Lower bounds from spin-reflection positivity for an open chain of 8 sites in the extended Hubbard model

The eight sites have one orbital each, and the seven bonds are 1–2–…–8. The Hamiltonian is H = −t Σ hᵢⱼ + U Σ nᵢ↑nᵢ↓ + V Σ (nᵢ − 1)(nⱼ − 1), where hᵢⱼ = Σσ (c†ᵢσ cⱼσ + h.c.) hops along a bond. Here t = 1, U = 6 and V = 1.5 on the bonds, so energies are in units of t.

E(M) is the lowest energy of this finite lattice model with eight electrons and Sᶻ = M, that is, with total spin at least M. We certify these energies and the spin gap.

Bounds are rounded outwards (lower ones down, upper ones up), unless marked ≈. Differences and percentages come from the printed numbers, and errors marked < are rounded up.

Sites 1, 3, 5 and 7 form one sublattice, against four in the other, and we start from half the difference, M = 0. Exchange particles and holes for the down spins, with a sign on one sublattice. A state becomes a 70×70 matrix W, indexed by the occupations a of four up electrons and b of four down holes. H acts as L(W) = TW + WT + D∘W, where T is the spinless hopping, ∘ multiplies entries, and D(a, b) = ½Σᵢⱼ Vᵢⱼ(aᵢ − bᵢ)(aⱼ − bⱼ) with Vᵢᵢ = 6. Moving one electron from site 1 to 2 costs D = 6 − 1.5 = 4.5. The matrix V has no eigenvalue below 3.18, so the cross term −a·Vb is minus a Gram matrix.

Replacing a Hermitian W by |W| can't raise that term and changes no other, so some lowest state has W₀ ⪰ 0 (Lieb). If W ≻ 0 and L(W) ⪰ eW, then E(0) tr(W₀W) = tr(W₀L(W)) ≥ e tr(W₀W). This matrix form of Barta's bound needs only 70×70 factorizations for 4,900 amplitudes. The one-electron levels are ±1.879, ±1.532, ±1 and ±0.347. W = 1 has L(W) = 2T, so the lowest four give e ≈ 2×(−4.758) = −9.516. The best determinant found gives −2.94372 and a converged Lanczos vector −3.83520. Errors below are measured from the latter, as shares of the correlation energy between the two, 0.89148.

The matrix exp(−βT) is a projected spin-density-wave state, and multiplying its entries by exp(−gD), a Jastrow factor, keeps it positive. With tr W² = 1 and δ = 10⁻⁷ added to the diagonal, the largest e and the Rayleigh quotient bracket E(0) (a dash is below −100):

β | g = 0 | g = 0.05 | g = 0.1 | g = 0.2 | g = 0.3
0.2 | [−6.2, −2.3] | [−6.8, −2.0] | [−7.2, −1.7] | [−8.0, −1.1] | [−8.5, −0.7]
0.4 | [−6.3, −3.24] | [−5.0, −3.10] | [−5.6, −2.8] | [−6.7, −2.0] | [−7.6, −1.4]
0.5 | [−13.4, −3.25] | [−4.9, −3.32] | [−5.0, −3.14] | [−6.2, −2.4] | [−7.3, −1.7]
1 | [–, −2.0] | [−25, −3.05] | [−9.2, −3.53] | [−4.77, −3.46] | [−6.1, −2.7]
2 | [–, −0.6] | [−48, −2.0] | [−19, −3.00] | [−7.5, −3.69] | [−6.3, −3.25]
5 | [–, −0.1] | [−65, −1.5] | [−31, −2.5] | [−15, −3.52] | [−10.1, −3.28]

The best lower bound here, at β = 1 and g = 0.2, errs by 105%, and the best upper bound, at β = 2 and g = 0.2, by 16%. Lanczos vectors grown from W = 1 needn't be positive, so δ is tuned for their lower bounds.

steps | least eigenvalue of W | δ | E(0) ≥ | error | E(0) ≤ | error
4 | −0.006 | 0.1 | −4.99 | 130% | −3.335 | 56%
8 | −0.01 | 0.1 | −5.08 | 140% | −3.780 | 6.2%
12 | −0.003 | 0.03 | −4.76 | 104% | −3.8293 | 0.66%
16 | −6×10⁻⁴ | 0.003 | −4.21 | 42% | −3.83446 | 0.083%
24 | 10⁻⁴ | 3×10⁻⁴ | −3.917 | 9.2% | −3.83520 | <0.002%

After 74 Lanczos steps, W's eigenvalues begin 0.675, 0.410, 0.294, 0.244 and 0.218. With δ = 10⁻⁷ it proves −3.83522 ≤ E(0) ≤ −3.83520, in 0.03 s. Other sectors go the same way.

M | size of W | free electrons | E(M) ≥ | E(M) ≤ | E(M) − E(M − 1)
0 | 70 | −9.516 | −3.8353 | −3.8352 | –
1 | 56 | −8.822 | −3.5379 | −3.5377 | [0.2973, 0.2976]
2 | 28 | −6.822 | −2.6714 | −2.6713 | [0.8663, 0.8666]
3 | 8 | −3.758 | −1.4298 | −1.4297 | [1.2415, 1.2417]
4 | 1 | 0.000 | 0.0000 | 0.0000 | [1.4297, 1.4298]

So the ground state is a singlet, and the lowest state of higher spin is 0.2973 to 0.2976 above it, against 0.694 for free electrons.